Order of two Bloch levels at k = (1/2, 1/2, 0) in a body-centred tetragonal lattice with space group I4̄

A particle in the infinite continuum has H = −∇² + V, with

V = 0.3 C₁ − 0.3 C₂
C₁ = cos x cos z + cos y cos z
C₂ = cos(2x + y) sin z − cos(x − 2y) sin z

The coordinates are the phases bᵢ·r of the conventional cell's reciprocal basis, so ∇² = ∂x² + ∂y² + 0.75∂z², with energies in units of ħ²b₁²/2m. Reciprocal vectors G = (h, j, l) have integer entries with h + j + l even, and |G|² = h² + j² + 0.75l².

At Bloch vector k = (1/2, 1/2, 0), sector A is odd under (x, y, z) → (−x, −y, z). Sector B is even under (−x, −y, z). Bound their lowest levels, E_A and E_B, and Δ = E_B − E_A.

Bounds and percentage ranges are rounded outwards (lower limits down, upper ones up), and each term in a sum's upper bound is rounded up. Percentages and bounds on Δ come from the printed numbers.

Term by term V ≥ −(0.3×2 + 0.3×2) = −1.2, and subdividing the cell proves V ≥ v = −0.699.

Sector A has symmetrized waves of kinetic energy 0.5, 1.25, 1.25, …, of which seven are needed.

function | kinetic energy t | mean square
f₁ = sin(x/2 + y/2) | 0.5 | 1/2
f₂ = sin(3x/2 + y/2) sin z | 3.25 | 1/4
f₃ = sin(3x/2 + y/2) cos z | 3.25 | 1/4
f₄ = sin(x/2 + 3y/2) cos z | 3.25 | 1/4
f₅ = sin(3x/2 − 3y/2) sin z | 5.25 | 1/4
f₆ = sin(x/2 − 5y/2) sin z | 7.25 | 1/4
f₇ = sin(5x/2 + 3y/2) sin z | 9.25 | 1/4

C₁f₁ = (1/2) f₃ + (1/2) f₄
C₂f₁ = −(1/2) f₂ − (1/2) f₅ + (1/2) f₆ + (1/2) f₇
Vf₁ = 0.15 f₂ + 0.15 f₃ + 0.15 f₄ + 0.15 f₅ − 0.15 f₆ − 0.15 f₇

So f₁ has energy θ = 0.5, and squared couplings (after normalization) w₂ = 0.15²/2 = 0.01125, w₃ = 0.15²/2 = 0.01125, w₄ = 0.15²/2 = 0.01125, w₅ = 0.15²/2 = 0.01125, w₆ = 0.15²/2 = 0.01125 and w₇ = 0.15²/2 = 0.01125. Orthogonal to f₁, H ≥ t + v ≥ 1.25 − 0.699 = 0.551. By the Schur complement, any E below 0.551 with Σ w/(t + v − E) ≤ θ − E is a lower bound. At E = 0.477 the sum is 0.03375/2.074 + 0.01125/4.074 + 0.01125/6.074 + 0.01125/8.074 ≤ 0.0163 + 0.0028 + 0.0019 + 0.0014 = 0.0224, and θ − E = 0.023, so E_A ≥ 0.477. Temple's inequality, with variance Σw = 0.0675 and the second level at least 0.551, gives 0.5 − 0.0675/0.051 ≥ −0.824. V averages 0 in f₂, so f₁ + u f₂ has energy (0.5 + 0.15 u + 1.625 u²)/(1 + 0.5 u²), and u = −0.054 gives E_A ≤ 0.496.

Sector B starts at t = 0.5, 1.25, 1.25, …, of which eight are needed.

function | t | mean square
g₁ = cos(x/2 + y/2) | 0.5 | 1/2
g₂ = cos(x/2 − y/2) cos z | 1.25 | 1/4
g₃ = cos(3x/2 + y/2) cos z | 3.25 | 1/4
g₄ = cos(3x/2 + y/2) sin z | 3.25 | 1/4
g₅ = cos(x/2 + 3y/2) cos z | 3.25 | 1/4
g₆ = cos(3x/2 − 3y/2) sin z | 5.25 | 1/4
g₇ = cos(x/2 − 5y/2) sin z | 7.25 | 1/4
g₈ = cos(5x/2 + 3y/2) sin z | 9.25 | 1/4

C₁g₁ = g₂ + (1/2) g₃ + (1/2) g₅
C₂g₁ = (1/2) g₄ − (1/2) g₆ − (1/2) g₇ + (1/2) g₈
Vg₁ = 0.3 g₂ + 0.15 g₃ − 0.15 g₄ + 0.15 g₅ + 0.15 g₆ + 0.15 g₇ − 0.15 g₈

Here θ = 0.5, and w₂ = 0.3²/2 = 0.045, w₃ = 0.15²/2 = 0.01125, w₄ = 0.15²/2 = 0.01125, w₅ = 0.15²/2 = 0.01125, w₆ = 0.15²/2 = 0.01125, w₇ = 0.15²/2 = 0.01125 and w₈ = 0.15²/2 = 0.01125. E must stay below 1.25 − 0.699 = 0.551. At E = 0.29 the sum is 0.045/0.261 + 0.03375/2.261 + 0.01125/4.261 + 0.01125/6.261 + 0.01125/8.261 ≤ 0.173 + 0.015 + 0.003 + 0.002 + 0.002 = 0.195, and θ − E = 0.21, so E_B ≥ 0.29. Temple's inequality, with variance Σw = 0.1125, gives 0.5 − 0.1125/0.051 ≥ −1.71. V averages 0 in g₂, so g₁ + u g₂ has energy (0.5 + 0.3 u + 0.625 u²)/(1 + 0.5 u²), and u = −0.37 gives E_B ≤ 0.45.

So far −0.206 ≤ Δ ≤ −0.027, which already puts B lower. Now let P project on a sector's n functions of least kinetic energy, listed above or not. Ritz's upper bound ignores the rest. Schur's lower bound keeps the couplings to them, but lowers V to −0.699 among them. Aronszajn's lowers W = V + 0.699 ≥ 0 to WP(PWP)⁻¹PW, and also bounds the second level, which Temple's inequality needs.

sector | n | Ritz (upper) | Schur | Aronszajn | Temple | (upper − best lower)/splitting | time
A | 1 | 0.500 | 0.477 | 0.478 | −0.824 | 39% | 4 ms
A | 3 | 0.500 | 0.477 | 0.478 | 0.403 | 39% | 4 ms
A | 9 | 0.4878 | 0.4816 | 0.4817 | 0.4410 | 11% | 4 ms
A | 20 | 0.4854 | 0.4820 | 0.4821 | 0.4545 | 5.9% | 5 ms
A | 44 | 0.482397 | 0.482384 | 0.482384 | 0.482184 | 0.023% | 9 ms
A | 107 | 0.48238577 | 0.48238533 | 0.48238533 | 0.48237279 | 0.00078% | 28 ms
B | 1 | 0.50 | 0.29 | 0.32 | −1.71 | 320% | 4 ms
B | 3 | 0.445 | 0.421 | 0.422 | 0.353 | 41% | 3 ms
B | 9 | 0.4321 | 0.4252 | 0.4254 | 0.3858 | 12% | 4 ms
B | 20 | 0.4291 | 0.4258 | 0.4259 | 0.4008 | 5.7% | 5 ms
B | 44 | 0.426221 | 0.426163 | 0.426163 | 0.425420 | 0.10% | 9 ms
B | 107 | 0.42616701 | 0.42616658 | 0.42616658 | 0.42615527 | 0.00076% | 28 ms

Hence −0.05621919 ≤ Δ ≤ −0.05621832, and B is lower. Among all the levels at this k (uncertified), E_A is band 2 and E_B is band 1.

First-order perturbation theory gives Δ = 0, missing the splitting. Second order gives 0.5 − 0.03375/2.75 − 0.01125/4.75 − 0.01125/6.75 − 0.01125/8.75 ≈ 0.4824065 for A, which is provably too high, by 0.036% to 0.038% of |Δ|. For B it gives 0.5 − 0.045/0.75 − 0.03375/2.75 − 0.01125/4.75 − 0.01125/6.75 − 0.01125/8.75 ≈ 0.4224065, which is provably too low, by about 6.7% of |Δ|.

Against E_A ≈ 0.482385, at n = 9 the Ritz value, 0.487765, is 0.005380 too high and the Schur bound, 0.481687, is 0.000698 too low. The omitted part of the state has mean kinetic energy 6.4 and mean potential −0.03 (uncertified), where the bound assumes −0.699. Giving every omitted function the least of their kinetic energies, 3.5, makes the Schur bound 0.473144, which multiplies its error by 13. Using the floor −1.2 instead makes the Schur bound 0.481029, which multiplies its error by 1.9.